A one-dimensional cluster A₃BC with contact forces

The real line holds three bosons A of mass 5, one particle B of mass 2 and one particle C of mass 5. H = Σpᵢ²/2mᵢ + Σgᵢⱼδ(xᵢ − xⱼ) over ten pairs (ħ = 1), where g(AA) = −1, g(AB) = 0, g(AC) = −1 and g(BC) = −2. Is A₃BC stable, and where is the bottom E of its spectrum?

Decimal bounds, including those on the margin of stability, are rounded outwards (lower ones down, upper ones up). Percentages come from the printed bounds.

A pair of reduced mass μ has the cusp exp(−κ|x|), with κ = −μg: κ(AA) = 1 × 5/2 = 5/2, κ(AB) = 0 × 10/7 = 0, κ(AC) = 1 × 5/2 = 5/2 and κ(BC) = 2 × 10/7 = 20/7. So A₂ is bound at −½ × 5/2 × 1 = −5/4, AC is bound at −½ × 5/2 × 1 = −5/4 and BC is bound at −½ × 20/7 × 2 = −20/7.

Hall–Post: the internal kinetic energy is the sum of the pairs' relative ones with weights (mᵢ + mⱼ)/22, and each weight divides that pair's energy. That gives E ≥ −3 × (5/4)/(5/11) − 3 × (5/4)/(5/11) − (20/7)/(7/22) = −2497/98 ≥ −25.4796.

Barta: E is at least the least Hψ/ψ of any positive ψ. The product ψ of the ten cusps cancels every δ, and decays in each gap at the rate a = Σκ of the pairs spanning it. With vᵢ = −∂ᵢ ln ψ/mᵢ, the ten orderings up to reflection have
ordering | a | v | Hψ/ψ = −Σ½mv² | probability
AAABC | 15/2, 10, 15/2, 145/14 | −3/2, −1/2, 1/2, −10/7, 29/14 | −275/14 | 0.0690
AAACB | 15/2, 10, 15/2, 20/7 | −3/2, −1/2, 1/2, 13/14, 10/7 | −155/14 | 0.2500
AABAC | 15/2, 10, 90/7, 145/14 | −3/2, −1/2, −10/7, 1/2, 29/14 | −275/14 | 0.0402
AABCA | 15/2, 10, 90/7, 15/2 | −3/2, −1/2, −10/7, 15/14, 3/2 | −235/14 | 0.0556
AACAB | 15/2, 10, 145/14, 20/7 | −3/2, −1/2, −1/14, 3/2, 10/7 | −195/14 | 0.1810
AACBA | 15/2, 10, 145/14, 15/2 | −3/2, −1/2, −1/14, 10/7, 3/2 | −195/14 | 0.0690
ABAAC | 15/2, 145/14, 90/7, 145/14 | −3/2, −10/7, −1/2, 1/2, 29/14 | −275/14 | 0.0388
ABACA | 15/2, 145/14, 90/7, 15/2 | −3/2, −10/7, −1/2, 15/14, 3/2 | −235/14 | 0.0536
ACAAB | 15/2, 90/7, 145/14, 20/7 | −3/2, −15/14, 1/2, 3/2, 10/7 | −235/14 | 0.1408
BAAAC | 20/7, 145/14, 90/7, 145/14 | −10/7, −3/2, −1/2, 1/2, 29/14 | −275/14 | 0.1020
The least value, in AAABC, AABAC, ABAAC and BAAAC, proves E ≥ −275/14 ≥ −19.6429. The probabilities go as 1/Πa, and averaging with their unrounded values gives E ≤ −215/14 ≤ −15.3571.

The v need not be a gradient. Squaring ∂ᵢ + mᵢvᵢ proves E ≥ −max Σ½mv² whenever the separation speeds of two neighbours, before and after their exchange, add up to at least −2g: 2 for AA, 0 for AB, 2 for AC and 4 for BC. The optimum rounds to this, with v reversed and negated in mirror images.
ordering | v | Σ½mv²
AAABC | −1.46, −0.46, 0.54, −1.04, 1.79 | 15.67885
AAACB | −1.64, −0.64, 0.36, 1.05, 2.22 | 15.75665
AABAC | −1.42, −0.42, −1.13, 0.45, 1.84 | 15.72915
AABCA | −1.46, −0.46, −1.34, 0.93, 1.54 | 15.74485
AACAB | −1.63, −0.63, 0.15, 1.46, 1.66 | 15.77535
AACBA | −1.58, −0.58, −0.02, 1.71, 1.51 | 15.70735
ABAAC | −1.35, −1.22, −0.51, 0.49, 1.84 | 15.75915
ABACA | −1.39, −1.4, −0.52, 0.92, 1.57 | 15.7445
ACAAB | −1.62, −0.8, 0.42, 1.42, 1.43 | 15.6879
BAAAC | −1.29, −1.42, −0.42, 0.58, 1.76 | 15.7311
In AAACB, for instance, AA has 2 × 1 = 2, AC has 0.69 + 1.31 = 2 with AACAB and CB has 1.17 + 2.83 = 4 with AAABC. Hence E ≥ −15.77535.

For an upper bound, let the rate in a gap depend freely on the two groups that it separates: a = 7.7 for A–A₂BC, 3.4 for B–A₃C, 9.6 for C–A₃B, 10.5 for A₂–ABC, 10.4 for AB–A₂C, 12.5 for AC–A₂B and 8.3 for BC–A₃.
ordering | probability | v | Σ½mv² | contacts Σga
AAABC | 0.0742 | −1.54, −0.56, 0.44, −0.65, 1.92 | 16.84 | −7.7 − 10.5 − 19.2 = −37.4
AAACB | 0.2094 | −1.54, −0.56, 0.44, 0.98, 1.7 | 12.49 | −7.7 − 10.5 − 8.3 − 6.8 = −33.3
AABAC | 0.0493 | −1.54, −0.56, −1, 0.58, 1.92 | 17.77 | −7.7 − 9.6 = −17.3
AABCA | 0.0614 | −1.54, −0.56, −1, 0.96, 1.54 | 15.95 | −7.7 − 25 − 7.7 = −40.4
AACAB | 0.1672 | −1.54, −0.56, 0.02, 1.4, 1.7 | 14.50 | −7.7 − 10.5 − 10.4 = −28.6
AACBA | 0.0738 | −1.54, −0.56, 0.02, 1.35, 1.54 | 14.47 | −7.7 − 10.5 − 20.8 = −39
ABAAC | 0.0497 | −1.54, −1.35, −0.42, 0.58, 1.92 | 18.25 | −12.5 − 9.6 = −22.1
ABACA | 0.0620 | −1.54, −1.35, −0.42, 0.96, 1.54 | 16.43 | −12.5 − 7.7 = −20.2
ACAAB | 0.1404 | −1.54, −0.96, 0.42, 1.4, 1.7 | 16.46 | −7.7 − 12.5 − 10.4 = −30.6
BAAAC | 0.1126 | −1.7, −1.4, −0.42, 0.58, 1.92 | 18.29 | −10.4 − 12.5 − 9.6 = −32.5
The unrounded entries give E ≤ −15.5407, and sums of 3, 8 and 24 such functions, with identical particles told apart and then symmetrized, give −15.5744, −15.6169 and −15.6237 (3.0 s).

Against E ≤ −15.6237, relative gaps are 63% for Hall–Post, 26% for Barta and 0.70% for the unrounded v, whose bound is −15.7330 (30 ms). Uncertified, the optimum's multipliers (and the trial state) give probability 0.174 (0.194) to AAACB, 0.159 (0.163) to AACAB and 0.148 (0.145) to ACAAB, the trial state's three likeliest orderings, while ⟨δ⟩ is 4.18 (4.19) for AA, 1.98 (2.06) for AB, 4.26 (4.22) for AC and 3.07 (3.00) for BC.

The same bound on the fragments gives thresholds of −25/2 for B + A₃C, at least −8.1236 for A + A₂BC, −55/7 for BC + A₃, at least −5.4926 for A₂ + ABC, at least −5.0001 for C + A₃B, −5 for AB + A₂C and at least −2.5001 for AC + A₂B. So A₃BC is stable, by at least 3.1237 and at most 3.2330, against B + A₃C.